Exact dimer ground states of a spin-(½, ½, 1) chain with one dimer and a lone spin per cell

Each cell n ∈ ℤ has spins aₙ, bₙ and cₙ of lengths ½, ½ and 1 (ħ = 1), in that order. With Tₙ = aₙ + bₙ,

H = D + λV, D = Σₙ 0.5 Tₙ², V = Σₙ [bₙ·Tₙ₊₁ + cₙ·Tₙ₊₁ − aₙ₊₁·Tₙ + cₙ₊₁·Tₙ].

Singlets on these dimers have energy 0. Bracket the range −λ₋ ≤ λ ≤ λ₊ in which no state is lower.

Bounds are rounded outwards (lower ones down, upper ones up), but values after ≈ are rounded to the nearest. Percentages come from the printed bounds.

If C is a spin, or a sum of spins, outside a dimer of total spin T, and has length at most ℓ, then −r T²/2 ≤ C·T ≤ ℓ T²/2, with r = 1 for ℓ = ½ and ℓ + 1 otherwise, the triplet being the worst case. H ≥ 0 as long as each dimer's term in D pays for its terms in λV.

For λ > 0, the terms of V, grouped by dimer, obey (bₙ₋₁ + cₙ₋₁ + cₙ₊₁)·Tₙ − aₙ₊₁·Tₙ ≥ −(7/2 + 1/2) Tₙ²/2, so λ₊ ≥ 1/4. H is also the sum of the translates of

0.4 T₂² + 0.1 T₃² + λ[b₂·T₃ + 0.8 c₁·T₂ + 0.2 c₂·T₃ − a₃·T₂ + c₃·T₂],

which on c₁…c₃ first turns negative at |λ| = 0.2616 for total spin 0, 0.2577 for 1, 0.2547 for 2 and 0.3208 for 3 (and no sooner for any other), so λ₊ ≥ 0.254.

Any state with ⟨λV⟩ < 0 wins once |λ| > ⟨D⟩/|⟨V⟩|. Trial states that gained little or nothing are left out. As a product state that repeats every cell, couple b₁ + a₃ (spin 1) with c₂ to a singlet, so that, for example, ⟨b₁·c₂⟩ = −1. Per cell this has ⟨D⟩ = 3/4 and ⟨V⟩ = −2, so λ₊ ≤ 3/8 ≈ 0.3750. The best state of a finite run, with singlets and unpolarized lone spins elsewhere, gives λ₊ ≤ 0.3192 on c₁…c₃ (total spin 1), 0.3074 on a₁…c₃ (1) and 0.2960 on c₁…c₄ (2). Matrix-product states of bond dimension χ give λ₊ ≤ 0.4010/1.4103 ≤ 0.2844 (χ = 16) and 0.3893/1.3752 ≤ 0.2831 (χ = 32). Sharing each term among its copies in a cluster, equally or optimally, gives these lower bounds on λ₊:

best cluster tried of each length | equal shares | optimized | short of 0.2831 by | time
a₁…c₂ | 0.221 | 0.221 | 22% | 0.04 s
c₁…c₃ | 0.2019 | 0.254 | 10% | 0.06 s
b₁…c₃ | 0.188 | 0.262 | 7.5% | 0.1 s
a₁…c₃ | 0.204 | 0.265 | 6.4% | 0.4 s
c₁…c₄ | 0.228 | 0.269 | 5.0% | 4 s
a₁…b₄ | 0.187 | 0.265 | 6.4% | 10 s

So 0.269 ≤ λ₊ ≤ 0.2831. The lower bound comes from the row c₁…c₄, and the upper from the state with χ = 32, by separate certificates that are not printed.

For λ < 0, the terms of −V, grouped by dimer, obey aₙ₊₁·Tₙ − (bₙ₋₁ + cₙ₋₁ + cₙ₊₁)·Tₙ ≥ −(1 + 5/2) Tₙ²/2, so λ₋ ≥ 2/7. H is also the sum of the translates of

0.21 T₁² + 0.18 T₂² + 0.11 T₃² + λ[0.56 b₁·T₂ + 0.44 b₂·T₃ + 0.56 c₁·T₂ + 0.44 c₂·T₃ − 0.56 a₂·T₁ − 0.44 a₃·T₂ + c₂·T₁],

which on a₁…b₃ first turns negative at |λ| = 0.3622 for total spin 1, 0.3388 for 2, 0.3267 for 3 and 0.3466 for 4 (and no sooner for any other), so λ₋ ≥ 0.326.

As a product state that repeats every two cells, couple b₁ + a₂ (spin 1) with a₁ to total spin ½, pointing up, so that, for example, ⟨a₁·b₁⟩ = −1/2, ⟨bᶻ₁⟩ = 1/3 and ⟨aᶻ₁⟩ = −1/6; point c₁, b₂, c₂ up. Per cell this has ⟨D⟩ = 7/12 and ⟨V⟩ = 13/9, so λ₋ ≤ 21/52 ≈ 0.4038. Finite runs give λ₋ ≤ 0.3846 on c₁…c₄ (total spin 5). Matrix-product states give λ₋ ≤ 0.7160/1.9950 ≤ 0.3589 (χ = 4), 0.5532/1.5915 ≤ 0.3476 (χ = 8) and 0.4641/1.3423 ≤ 0.3458 (χ = 16). The shares printed above for a₁…b₃ are rounded, so its optimized bound below is higher. Clusters give these lower bounds on λ₋:

best cluster tried of each length | equal shares | optimized | short of 0.3458 by | time
a₁…c₂ | 0.315 | 0.315 | 8.9% | 0.04 s
a₁…a₃ | 0.293 | 0.318 | 8.0% | 0.05 s
a₁…b₃ | 0.290 | 0.327 | 5.4% | 0.1 s
a₁…c₃ | 0.273 | 0.330 | 4.6% | 0.4 s
c₁…c₄ | 0.291 | 0.332 | 4.0% | 3 s
a₁…b₄ | 0.259 | 0.334 | 3.4% | 9 s

So 0.334 ≤ λ₋ ≤ 0.3458. The lower bound comes from the row a₁…b₄, and the upper from the state with χ = 16, by separate certificates that are not printed.